Bounds on the magnetization curve of the spin-1/2 Heisenberg antiferromagnet on the ruby lattice with the diameters of its hexagons, J = (1, 1, 1/3)

Spins 1/2 sit on the infinite ruby lattice with the diameters of its hexagons. Its 2D cell has six sites (A1 to A6), and A3(0,1) is A3 shifted by (0,1) cells. Each cell's 15 bonds form three symmetry classes:
class 1, J₁ = 1: A1–A4, A1–A5, A2–A3, A2–A6, A3–A6, A4–A5 (making triangles)
class 2, J₂ = 1: A1–A2, A1–A3(0,1), A2–A4(−1,0), A3–A5(−1,0), A4–A6(0,1), A5–A6 (making hexagons)
class 3, J₃ = 1/3: A1–A6(−1,1), A2–A5(−1,1), A3–A4(−1,−1) (diameters, making dimers)
H = Σ J Sᵢ·Sⱼ − h Σ Sᶻᵢ counts each bond once, with ħ = 1. Bound the ground-state energy per site e at every h ≥ 0, and the field h* at which all spins become polarized.

Decimal bounds and ranges are rounded outwards (lower ends down, upper ends up). Gaps and the trial energy's size come from the rounded bounds.

Let c₁, c₂, c₃ be the mean of ⟨S·S⟩ over each class, and m that of ⟨Sᶻ⟩. Then e = c₁ + c₂ + (1/6)c₃ − hm. A piece with total spin T has Tᶻ ≤ T, so any rising line under its levels, plotted against T, is an operator inequality in Tᶻ. Averaged over the piece's symmetry copies, it holds for these means in any state. S₁, S₂, … are a piece's spins as listed, and a sum of spins shares its letter with its quantum number.

The bond A1–A4 has levels −3/4, 1/4 at T = 0, 1, so c₁ ≥ max[−3/4, 2m − 3/4].
The bond A1–A2 likewise gives c₂ ≥ max[−3/4, 2m − 3/4].
The bond A1–A6(−1,1) likewise gives c₃ ≥ max[−3/4, 2m − 3/4].
(a) On the triangle {A1, A4, A5}, T = S₁+S₂+S₃ gives S₁·S₂ + S₁·S₃ + S₂·S₃ = (1/2)T(T+1) − 9/8. Its lowest level for each T is −3/4, 3/4 at T = 1/2, 3/2, and Tᶻ averages to 3m. So
  3c₁ ≥ max[−3/4, (9/2)m − 3/2].
(b) On the square {A1, A4(−1,0), A2, A3(0,1)} (opposite corners first), K = S₁+S₂, L = S₃+S₄ and T = K+L give K·L = (1/2)T(T+1) − (1/2)L(L+1) − (1/2)K(K+1). Its lowest level for each T is −2, −1, 1 at T = 0, 1, 2, and Tᶻ averages to 4m. So
  3c₂ + c₃ ≥ max[−2, 4m − 2, 8m − 3].
(c) On the 5-site piece {A1, A2, A3(0,1), A4, A5}, K = S₄+S₅, L = S₂+S₃+K and T = S₁+L give 2S₁·L + S₄·S₅ = T(T+1) − L(L+1) + (1/2)K(K+1) − 3/2. Its lowest level for each T is −11/4, −11/4, 9/4 at T = 1/2, 3/2, 5/2, and Tᶻ averages to 5m. So
  5c₁ + 4c₂ ≥ max[−11/4, 25m − 41/4].

Minimizing e under these, with c₁ ≤ 1/4, c₂ ≤ 1/4, c₃ ≤ 1/4 and |m| ≤ 1/2, gives a broken line:
h | optimal c₁, c₂, c₃ | optimal m | e ≥
0 to 7/15 | −13/60, −5/12, −3/4 | 0 | −91/120
7/15 to 2/3 | −1/4, −3/8, −5/8 | 1/16 | −35/48 − (1/16)h
2/3 to 59/48 | −1/4, −3/8, −5/24 | 1/6 | −95/144 − (1/6)h
59/48 to 19/6 | −29/124, −49/124, −13/124 | 11/62 | −481/744 − (11/62)h
19/6 to 23/6 | −1/8, −1/4, −1/4 | 1/4 | −5/12 − (1/4)h
above 23/6 | 1/4, 1/4, 1/4 | 1/2 | 13/24 − (1/2)h
As e is concave in h, and its slope is at least −1/2, only the corners need proof, each by a positive combination of the inequalities. For example:
  h = 0: e = (1/10)c₃ + (1/15)(3c₂ + c₃) + (1/5)(5c₁ + 4c₂) ≥ −3/40 − 2/15 − 11/20 = −91/120
  h = 59/48: e = (3/16)(2c₁ − 3m) + (1/6)(3c₂ + c₃ − 4m) + (1/8)(5c₁ + 4c₂) ≥ −3/16 − 1/3 − 11/32 = −83/96
  h = 23/6: e = (c₂ − 2m) + (1/6)(c₃ − 2m) + (1/2)(2c₁ − 3m) ≥ −3/4 − 1/8 − 1/2 = −11/8

Trial states give upper bounds. In the cone state the spins have azimuth 0° at A1, 180° at A2, 60° at A3, 240° at A4, 120° at A5, 300° at A6, advancing by 240° and 120° per cell along the axes, and one polar angle θ. So e ≤ −(5/12) sin²θ + (13/24) cos²θ − (1/2)h cos θ, which is least at cos θ = (6/23)h, up to 1.
State 1 has all spins up: c₁ = 1/4, c₂ = 1/4, c₃ = 1/4 and m = 1/2, so e ≤ 13/24 − (1/2)h.

The pieces are added one at a time below. Gaps are relative to 0.416, the size of the trial energy at h = 0. The last column is what the inequalities allow once e is at most the trial energy, before that is rounded.
h | e ≥ from bonds | with (a) | with (b) | with (c) | e ≤ | gap | m over its saturated value
0 | −1.625 | −1.125 | −0.959 | −0.759 | −0.416 (cone) | 82% | ≤ 0.50
1 | −1.625 | −1.125 | −0.959 | −0.827 | −0.481 (cone) | 83% | ≤ 0.64
2 | −1.625 | −1.125 | −1.014 | −1.002 | −0.677 (cone) | 78% | ≤ 0.77
3 | −1.625 | −1.237 | −1.181 | −1.179 | −1.003 (cone) | 42% | 0.19 to 0.90

Above h = 23/6 the lower bound equals the polarized state's energy, so h* ≤ 23/6 < 3.834. The cone is lower than that state up to h = 23/6. So h* = 23/6 exactly.